Choosing N-representability conditions beyond P, Q and G: 8 electrons in 6 orbitals of SeF⁺ at 2.00 Å

SeF⁺, with its nuclei 2.00 Å apart along z. We keep 8 electrons in 6 localized ROHF/def2-TZVP orbitals of the triplet, and freeze the other 34. Filled in the mean field: 1 = px(F), 2 = py(F), 3 = σ(Se–F). Half filled: 4 = px(Se), 5 = py(Se). Empty: 6 = σ*(Se–F).

H = Σ h_pq E_pq + ½ Σ (pq|rs)(E_pq E_rs − δ_qr E_ps), where E_pq = a_p†a_q + b_p†b_q, and a and b annihilate up and down electrons. Our bounds are for this finite model, defined by these rounded integrals, with h_pq = h_qp, (pq|rs) = (qp|rs) = (rs|pq) and all others zero. All energies are in millihartree.
h11 = −5069, h22 = −5069, h33 = −4855, h44 = −2815, h55 = −2815, h66 = −3622, h14 = 257, h25 = 257, h36 = 937
(11|11) = 873, (11|22) = 788, (11|33) = 653, (11|44) = 256, (11|55) = 252, (11|66) = 469, (22|22) = 873, (22|33) = 653, (22|44) = 252, (22|55) = 256, (22|66) = 469, (33|33) = 686, (33|44) = 320, (33|55) = 320, (33|66) = 502, (44|44) = 465, (44|55) = 410, (44|66) = 356, (55|55) = 465, (55|66) = 356, (66|66) = 440
(12|12) = 42, (13|13) = 41, (14|14) = 15, (15|15) = 1, (16|16) = 18, (23|23) = 41, (24|24) = 1, (25|25) = 15, (26|26) = 18, (34|34) = 8, (35|35) = 8, (36|36) = 165, (45|45) = 27, (46|46) = 20, (56|56) = 20
(11|14) = −83, (11|25) = −72, (11|36) = −234, (22|14) = −72, (22|25) = −83, (22|36) = −234, (33|14) = −39, (33|25) = −39, (33|36) = −162, (44|14) = 24, (44|25) = 19, (44|36) = 64, (55|14) = 19, (55|25) = 24, (55|36) = 64, (66|14) = −15, (66|25) = −15, (66|36) = −57
(12|15) = −6, (12|24) = −6, (12|45) = 2, (13|16) = −22, (13|34) = 1, (13|46) = 10, (14|25) = 13, (14|36) = 41, (15|24) = 1, (15|45) = 3, (16|34) = 5, (16|46) = 1, (23|26) = −22, (23|35) = 1, (23|56) = 10, (24|45) = 3, (25|36) = 41, (26|35) = 5, (26|56) = 1, (34|46) = 11, (35|56) = 11

How cheaply can we bound the energy E of the lowest triplet to within 0.4? The variational 2-RDM (two-electron reduced density matrix) lower bound, or bootstrap, is a semidefinite program. Its unknowns are the one- and two-body moments (expectation values), and it minimizes ⟨H⟩ under conditions that the true state meets. The moments that it finds, the minimizer, need not be those of any state. They can be taken real, and averaged over spin rotations and the changes of orbitals' signs that leave H unchanged. For an open shell, averaging over rotations makes the program smaller but the bound weaker. We start with the sum rules ⟨N⟩ = 8, ⟨E_pq N⟩ = 8⟨E_pq⟩ and ⟨S²⟩ = 2, and with ⟨O†O⟩ ≥ 0 for every O that removes two electrons (the P condition), adds two (Q) or moves one (G). At each step we try further conditions, going on to larger ones, up to a limit, if none gains much. We shortlist them by their results, and from that list keep the cheapest that meets the target, or else the cheapest that gains at least three quarters as much as the best.

For orbital 1, say, α1 = a1†a1, β1 = b1†b1, α1′ = 1 − α1, n1 = E11, m1 = 2 − n1, q1 = n1 − 1, S1 is its spin, and z1, s1 and d1 project on zero, single and double occupation. A configuration lists the number of electrons in each orbital. The upper bound comes from a trial state, here the lowest triplet eigenvector, at −21446.638. Its main configurations, with their weights rounded down, are 222110 94.8%, 220112 2.6%, 221111 0.73%, 121211 0.46%, 211121 0.46%, 122210 0.33%. Numbers are computed in floating point unless they are called proved. Proved bounds are rounded outwards. Unproved energies and gains can be off by 1 in their last digit, as we round them so that they add up. Working uses the printed numbers, an expectation value given without working uses the unrounded moments, and a 0 may be a small number rounded.

Step 1. P, Q and G give −21450.491, which leaves a gap of 3.853. We show a few of the moments, rounded, in units of 10⁻⁴. We mostly pick ones that differ a lot from the trial state's, or that a test below depends on.
moment | meaning | trial state | minimizer
d6 | σ*(Se–F) doubly occupied | 277 | 393
n6 | electrons in σ*(Se–F) | 720 | 907
z3 | σ(Se–F) empty | 269 | 260
m3n6 | holes in σ(Se–F) times electrons in σ*(Se–F) | 1243 | 1455
E63 | an electron from σ(Se–F) to σ*(Se–F) | 246 | 265
E41E63 | electrons from px(F) to px(Se) and from σ(Se–F) to σ*(Se–F) | −913 | −1052
E53E65 | electrons from σ(Se–F) to py(Se) and from py(Se) to σ*(Se–F) | −976 | −1886
Against the trial state, the minimizer changes the terms of H that move no electrons by +4.15. Among the others, it saves most on moving an electron from σ(Se–F) to σ*(Se–F) (−4.57).

To find the numbered tests, we scan thousands of simple inequalities at the minimizer, and pick a few that it breaks, favouring short ones with a large estimated gain. For contrast, we sometimes add one that it meets.

Erdahl's T2 condition is ⟨O†O + OO†⟩ ≥ 0 for any sum O of products of a creator followed by two annihilators. The three-body terms cancel.
(1) This tests the amplitude for moving an electron from σ(Se–F) to σ*(Se–F) with the T2 operators u = a5†a3a6, v = b5†a3b3 and w = b5†a6b6, writing (u,v) for ⟨u†v + vu†⟩.
(u,u) = ⟨α3α5′α6 + α3′α5α6′⟩ = ⟨¼ m3 + ¼ n6 + ¼ m3q5 − ¼ m3n6 − ¼ q5n6 − ⅓ S3·S5 + ⅓ S3·S6 − ⅓ S5·S6⟩ = ¼(755) + ¼(907) + ¼(−17) − ¼(1455) − ¼(2) − ⅓(−21) + ⅓(−42) − ⅓(−32) ≈ 51
(v,v) = ⟨α3β3β5′ + α3′β3′β5⟩ = ⟨½ − ½ m3 − ½ q5 + z3 + ½ m3q5⟩ = 5000 − ½(755) − ½(61) + 260 + ½(−17) = 4843.5
(w,w) = ⟨β5′α6β6 + β5α6′β6′⟩ = ⟨½ + ½ q5 − ½ n6 + d6 − ½ q5n6⟩ = 5000 + ½(61) − ½(907) + 393 − ½(2) = 4969
(u,v) = ⟨a6†b5†b3a5⟩ = ⟨⅙ E63 + ⅙ E63q5 + ⅓ E53E65⟩ = ⅙(265) + ⅙(−82) + ⅓(−1886) ≈ −598
(u,w) = ⟨−a5†b6†b5a3⟩ = ⟨−⅙ E63 − ⅙ E63q5 − ⅓ E53E65⟩ = −⅙(265) − ⅙(−82) − ⅓(−1886) ≈ 598
(v,w) = ⟨a6†b6†b3a3⟩ = ⟨½ E63²⟩ = ½(−3139) = −1569.5
For O = 11u + v − w, (O,O) = 121(51) + 4843.5 + 4969 + 22(−598) − 22(598) − 2(−1569.5) = −7189.5, which is impossible. The trial state gives 4250.

(2) W = 8 S5·S6 + 5 S3·S6 vanishes unless σ*(Se–F) has an unpaired electron. If only orbital 5 has one too, W ≥ −6, and if only 3 has, W ≥ −15/4. If both have, W is 13/4 in the quartet and −27/4 or ¼ in the doublets. So W ≥ −(27/4) s6.
⟨(27/4) s6 + 8 S5·S6 + 5 S3·S6⟩ = (27/4)(120) + 8(−32) + 5(−42) = 344, so it holds. The trial state gives 871.

(3) X = n6 − m3, the electrons in σ(Se–F) and σ*(Se–F) less 2, takes integer values, so X² ≥ X.
⟨X⟩ = ⟨n6 − m3⟩ = 907 − 755 = 152
⟨X²⟩ = ⟨m3 + n6 + 2 z3 + 2 d6 − 2 m3n6⟩ = 755 + 907 + 2(260) + 2(393) − 2(1455) = 58
⟨½X(X − 1)⟩ = ½(58) − ½(152) = −47, which is impossible. The trial state gives 7.8.

T1 is like T2, but for products of three annihilators. T2′ extends T2 by letting each of its two squares add its own single annihilators, on any of the same orbitals, to O. Braces limit O to some orbitals. Three sets in braces give the orbitals for each of O's three factors. Doublet or quartet limits O to that spin. We can ask that a few orbitals have a positive reduced density matrix, with only the electron numbers and spins that the other orbitals can complete. Its higher moments are new unknowns, shared with any other condition on those orbitals.
A condition's cost is its number of Lagrange multipliers: one for an equation or inequality, and r(r + 1)/2 for each spin block with r rows, which makes 2034 for P, Q and G. Its least eigenvalue is that of its matrix at the current minimizer, in the moments' units, with a row for each distinct product of operators. Its gain is the rise in the bound when we add it and solve again. A density matrix has a row for each allowed state. Higher moments are chosen to make the least eigenvalue as large as possible, even where kept conditions share them.
To search for good orbitals for a type of condition, we estimate the gains of many choices, solve with up to three of the most promising, and list the best. Other candidates may just take the orbitals of a numbered test. In all we solve with 16 conditions, and list 8.
condition | cost | least eigenvalue | gain
(2) alone | 1 | – | 0.000
(3) alone | 1 | – | 0.078
density matrix of {3,6} | 14 | −9.2 | 0.097
quartet T2 on {3,5,6} | 45 | −41 | 0.086
T2 on {3,6}†{4}{3,6} | 46 | −116 | 0.428
density matrix of {3,5,6} | 77 | −16 | 1.763
T2′ on {3,6} | 81 | −4.3 | 0.043
T1 on {3,4,5,6} | 220 | −94 | 1.056
We keep the density matrix of {3,5,6}, and the gap falls to 2.090.

Step 2.
moment | meaning | trial state | minimizer
m3n6 | holes in σ(Se–F) times electrons in σ*(Se–F) | 1243 | 1364
S2·S5 | spin correlation of py(F) and py(Se) | 0 | −35
E63 | an electron from σ(Se–F) to σ*(Se–F) | 246 | 255
E64² | a pair from px(Se) to σ*(Se–F) | −14 | −172
E43E64 | electrons from σ(Se–F) to px(Se) and from px(Se) to σ*(Se–F) | −976 | −1827

(4) This tests the amplitude for moving an electron from σ(Se–F) to σ*(Se–F) with the T2 operators u = a4†a3a6, v = b4†a3b3 and w = b4†a6b6.
(u,u) = ⟨α3α4′α6 + α3′α4α6′⟩ = ⟨¼ m3 + ¼ n6 + ¼ m3q4 − ¼ m3n6 − ¼ q4n6 − ⅓ S3·S4 + ⅓ S3·S6 − ⅓ S4·S6⟩ = 41
(v,v) = ⟨α3β3β4′ + α3′β3′β4⟩ = ⟨½ − ½ m3 − ½ q4 + z3 + ½ m3q4⟩ = 4841
(w,w) = ⟨β4′α6β6 + β4α6′β6′⟩ = ⟨½ + ½ q4 − ½ n6 + d6 − ½ q4n6⟩ = 4978
(u,v) = ⟨a6†b4†b3a4⟩ = ⟨⅙ E63 + ⅙ E63q4 + ⅓ E43E64⟩ = −581
(u,w) = ⟨−a4†b6†b4a3⟩ = ⟨−⅙ E63 − ⅙ E63q4 − ⅓ E43E64⟩ = 581
(v,w) = ⟨a6†b6†b3a3⟩ = ⟨½ E63²⟩ = −1574
For O = 11u + v − w, (O,O) = 121(41) + 4841 + 4978 + 22(−581) − 22(581) − 2(−1574) = −7636, which is impossible. The trial state gives 4250.

(5) An odd number of electrons in px(F) and σ*(Se–F) leaves a net spin. With Y = m1 + 2 m3 − n6 − 1 and T = S1 − S6, Y + 2Tz is odd, so its square is at least 1, and averaging over rotations gives 3Y² + 4T² ≥ 3.
⟨Y²⟩ = ⟨1 − m1 + 3 n6 + 2 z1 + 8 z3 + 2 d6 + 4 m1m3 − 2 m1n6 − 4 m3n6⟩ = 10000 − 139 + 3(846) + 2(6) + 8(264) + 2(362) + 4(57) − 2(159) − 4(1364) = 9701
⟨T²⟩ = ⟨¾ s1 + ¾ s6 − 2 S1·S6⟩ = ¾(127) + ¾(122) − 2(9) ≈ 169
⟨3Y² + 4T² − 3⟩ = 3(9701) + 4(169) − 30000 = −221, which is impossible. The trial state gives 390. Mixing in 221/611 ≈ 36% of the trial state would repair it, so alone it can close at most that much of the gap.

(6) An orbital that is empty or doubly occupied acts as a spin ½ (Anderson's pseudospin), which adding a pair flips. W = ¼[(n4 − 1)(n6 − 1) − (E46² + E64²)] is a product of the pseudospins of px(Se) and σ*(Se–F). It is ¼ or −¾ if neither is singly occupied, and otherwise 0. So W ≤ ¼(1 − s4).
⟨¼(1 − s4) − W⟩ = ⟨¼ + ¼ q4 − ¼ s4 − ¼ q4n6 + ½ E64²⟩ = 2500 + ¼(97) − ¼(9899) − ¼(20) + ½(−172) = −41.5, which is impossible. The trial state gives 23.5.

We solve with 15 conditions, and list 10.
condition | cost | least eigenvalue | gain
(5) alone | 1 | – | 0.022
T2 on {4}†{3,6}{3,6} | 11 | −110 | 0.548
density matrix of {4,6} | 14 | −22 | 0.181
(6) for every choice of orbitals | 30 | – | 0.133
T1 on {3,4,6} | 37 | −95 | 0.557
quartet T2 on {3,4,6} | 45 | −38 | 0.144
density matrix of {3,4,6} | 77 | −18 | 1.038
T1 on {1,3,4,6} | 220 | −96 | 0.634
T1 on {3,4,5,6} | 220 | −95 | 0.565
T2 on {1,3,6}†{4,6}{3,4,6} | 345 | −131 | 0.733
We keep the density matrix of {3,4,6}, and the gap falls to 1.052.

Step 3.
moment | meaning | trial state | minimizer
n6 | electrons in σ*(Se–F) | 720 | 805
S1·S4 | spin correlation of px(F) and px(Se) | 0 | −13
S2·S5 | spin correlation of py(F) and py(Se) | 0 | −13
E41 | an electron from px(F) to px(Se) | 486 | 501
E63² | a pair from σ(Se–F) to σ*(Se–F) | −3108 | −3141

We solve with 21 conditions, and list 10.
condition | cost | least eigenvalue | gain
density matrix of {2,4,5} | 77 | −1.3 | 0.036
T2′ on {1,2} | 81 | 8.7 | 0.000
T1 on {1,6}{3,6}{1,3,4} | 130 | −3.9 | 0.007
T2 on {1,2,4,5}†{4,5}{4,5} | 146 | −8.0 | 0.041
density matrices of {1,2,3}, {1,4,5} and {2,4,5} | 231 | −1.4 | 0.065
density matrices of {1,2,3}, {1,2,4}, {1,4,5} and {2,4,5} | 308 | −1.4 | 0.065
T2 on {1,3,6}†{4,6}{3,4,6} | 345 | −1.7 | 0.001
T2′ on {2,4,5} | 606 | −6.1 | 0.001
density matrices of {2,3,5,6} and {3,4,5,6} | 852 | −1.4 | 0.677
T1 on {1,2,3,4,6} | 875 | −12 | 0.038
The last addition has cut the gain of T2 on {1,3,6}†{4,6}{3,4,6} from 0.733 to 0.001. We keep the density matrices of {2,3,5,6} and {3,4,5,6}, and the gap falls to 0.375.

These three additions cost 1006, and meet the target. Leaving out each addition in turn would lose 0.000, 0.000 and 0.677. So the density matrix of {3,5,6}, the costliest that the target can spare, could now be dropped, which would save 77 and leave a gap of 0.375. For comparison, P, Q and G would leave 1.729 with all of T1 at a cost of 2695, or 0.120 with all of T2′ at a cost of 30201.

For the member of the multiplet with Sz = S, which S₊ annihilates, instead of the average over rotations, P, Q and G alone would cost 5772 and leave an energy gap of 0.139.

For the conditions that we kept, the Lagrange multipliers write H as a constant plus terms with nonnegative expectation values (a sum-of-squares certificate, too long to print). Rounding them and the trial state, checking in exact arithmetic and rounding the result outwards proves −21447.014 ≤ E ≤ −21446.638.
Evaluating the certificate in the trial state shows where the remaining gap is, rounded so as to add up: 0.012 in P, 0.108 in Q, 0.180 in G, 0.003 in the density matrix of {3,5,6}, 0.001 in the density matrix of {3,4,6} and 0.071 in the density matrices of {2,3,5,6} and {3,4,5,6}.